A moment hierarchy for spins 1 on a polyhedron of 20 triangles and 6 quadrilaterals

All 18 sites have spin s = 1. H = Σ J Sᵢ·Sⱼ over 42 bonds:
J = 1 on the path 1–2–…–18, 1–5, 1–6, 2–4, 3–6, 3–13, 3–14, 4–9, 4–10, 4–13, 5–7, 5–9, 6–14, 6–16, 7–9, 7–16, 8–18, 9–17, 10–13, 10–15, 10–17, 11–15, 12–14, 14–16, 15–17, 16–18
It has 3.9×10⁸ states and 6 site symmetries. Enclose its ground-state energy E₀.

Bounds are rounded outwards (lower ones down, upper ones up). Gaps and percentages come from the printed bounds.

Luttinger–Tisza. As a matrix, J + diag(μ) ⪰ 0 for μ = 2.25 on {1,2,8,11,12,18}, 2.63 on {3,5,7,13,15,17} and 2.81 on {4,6,9,10,14,16}. Then H + ½Σ μSᵢ² is a sum of squares, and E₀ ≥ −½Σ μ s(s+1) = −½(6×2.25×2 + 6×2.63×2 + 6×2.81×2) ≥ −46.140. With s² instead, unentangled states have ⟨H⟩ ≥ −23.070.

Or split H into solvable pieces and their symmetry images, and add up the minima. S(A) sums the spins on the sites A:
  0.5 S₁·S(2,5,6) ≥ −0.5×1×(3 + 1) = −2 [6 images]
  0.25 S₃·S(4,6,13) ≥ −0.25×1×(3 + 1) = −1 [6 images]
  0.25 S(1,5,6)² ≥ 0; likewise S(2,3,4)², S(7,8,9)², S(10,11,15)², S(12,13,14)² and S(16,17,18)²
  0.125 S(3,4,13)² ≥ 0; likewise S(3,13,14)², S(5,6,7)², S(5,7,9)², S(10,15,17)² and S(15,16,17)²
  0.375 S(3,6,14)² ≥ 0; likewise S(4,5,9)², S(4,10,13)², S(6,7,16)², S(9,10,17)² and S(14,15,16)²
  0.125 S(4,9,10)² ≥ 0; likewise S(6,14,16)²
Pairs in several pieces get their full J: 2×0.5 = 1 on 1–2, 1–5, 1–6; 0.5 + 2×0.25 = 1 on 3–4; 0.75 + 0.25 = 1 on 3–6, 3–14, 4–9; 4×0.25 = 1 on 3–13 (and pairs equivalent by symmetry). Subtract the squares' s(s+1) terms, 14.25×2 = 28.5. So E₀ ≥ −6×2 − 6×1 − 28.5 = −46.5. Luttinger–Tisza's optimum would make 0.5 S₁·S(2,5,6) ≈ −2.24, below its minimum.

Singlets on 1–2, 3–14, 4–13, 5–7, 6–16, 8–18, 9–17, 10–15, 11–12 give E₀ ≤ −9×2 = −18.

Matrix-product states of spin 0 keeping 10, 30, 100 and 300 multiplets (15 s) certify E₀ ≤ −29.408, −30.306, −30.526 and −30.551. From below, minimize ⟨H⟩ over moments that obey ⟨O†O⟩ ≥ 0 for O in a growing span of operators, and two commutator conditions that any ground state meets. Quadratics are Sᵢ·Sⱼ, Sᵢ×Sⱼ and the symmetric traceless tensors SᵢᵃSⱼᵇ (also with i = j). Gaps are relative to the best trial energy, −30.551:
  the identity and the 18 spins, which is Luttinger–Tisza with the best μ (30 moments, <0.1 s): E₀ ≥ −46.003, gap 51%
  + quadratics on the 42 bonds (550 moments, 0.2 s): E₀ ≥ −32.821, gap 7.4%
  + quadratics on 111 pairs within distance 2 (1791 moments, 4 s): E₀ ≥ −32.243, gap 5.5%
  + quadratics on all 153 pairs (2052 moments, 9 s): E₀ ≥ −32.215, gap 5.4%
  + ⟨[H, Sᵢ·Sⱼ×Sₖ]⟩ = 0 (2052 moments, 10 s): E₀ ≥ −32.162, gap 5.3%
  + ⟨[O†, [H, O]]⟩ ≥ 0 (2052 moments, 33 s): E₀ ≥ −31.897, gap 4.4%
So −1.7721 ≤ E₀/18 ≤ −1.6972. Entanglement gains at least −23.07 + 30.551 = 7.481, and the enclosure's width, 1.346, is 18% of that.

The quadratics gain 13.788 in reaching −32.215. That bound falls to −33.546 (10% of the gain lost) without Sᵢ·Sⱼ, falls to −39.118 (50% of the gain lost) without Sᵢ×Sⱼ and falls to −32.222 (under 1% of the gain lost) without the tensors.

Uncertified mean ⟨Sᵢ·Sⱼ⟩ in the last relaxation (trial state in brackets), for 48 of the 153 pairs:
  distance 1: −1.468 (−1.466) on 3 pairs like 1–2, −0.849 (−0.720) on 6 pairs like 1–5, −0.947 (−0.951) on 6 pairs like 1–6, −0.272 (−0.244) on 6 pairs like 3–4, −1.102 (−1.052) on 6 pairs like 3–6, −1.042 (−1.178) on 3 pairs like 3–13, −0.393 (−0.267) on 6 pairs like 3–14
  distance 2: 0.544 (0.396) on 6 pairs like 1–3
  distance 3: −0.252 (−0.034) on 3 pairs like 1–8
  distance 4: −0.047 (0.183) on 3 pairs like 1–11
The pieces' gap of 52% arises as the trial state's unrounded correlations give 0.5 S₁·S(2,5,6) ≈ −1.57 against −2, 0.25 S₃·S(4,6,13) ≈ −0.62 against −1, 0.25 S(1,5,6)² ≈ 0.54 against 0, 0.125 S(3,4,13)² ≈ 0.33 against 0, 0.375 S(3,6,14)² ≈ 0.86 against 0 and 0.125 S(4,9,10)² ≈ 0.35 against 0.

With ⟨H⟩ at most the trial energy, quadratics and commutators certify that in any ground state ⟨Sᵢ·Sⱼ⟩, averaged over the 6 pairs like 3–4, is in [−1.039, 0.608], which leaves its sign open. Likewise S(S+1) ≤ 7.5, so the total spin is at most 2.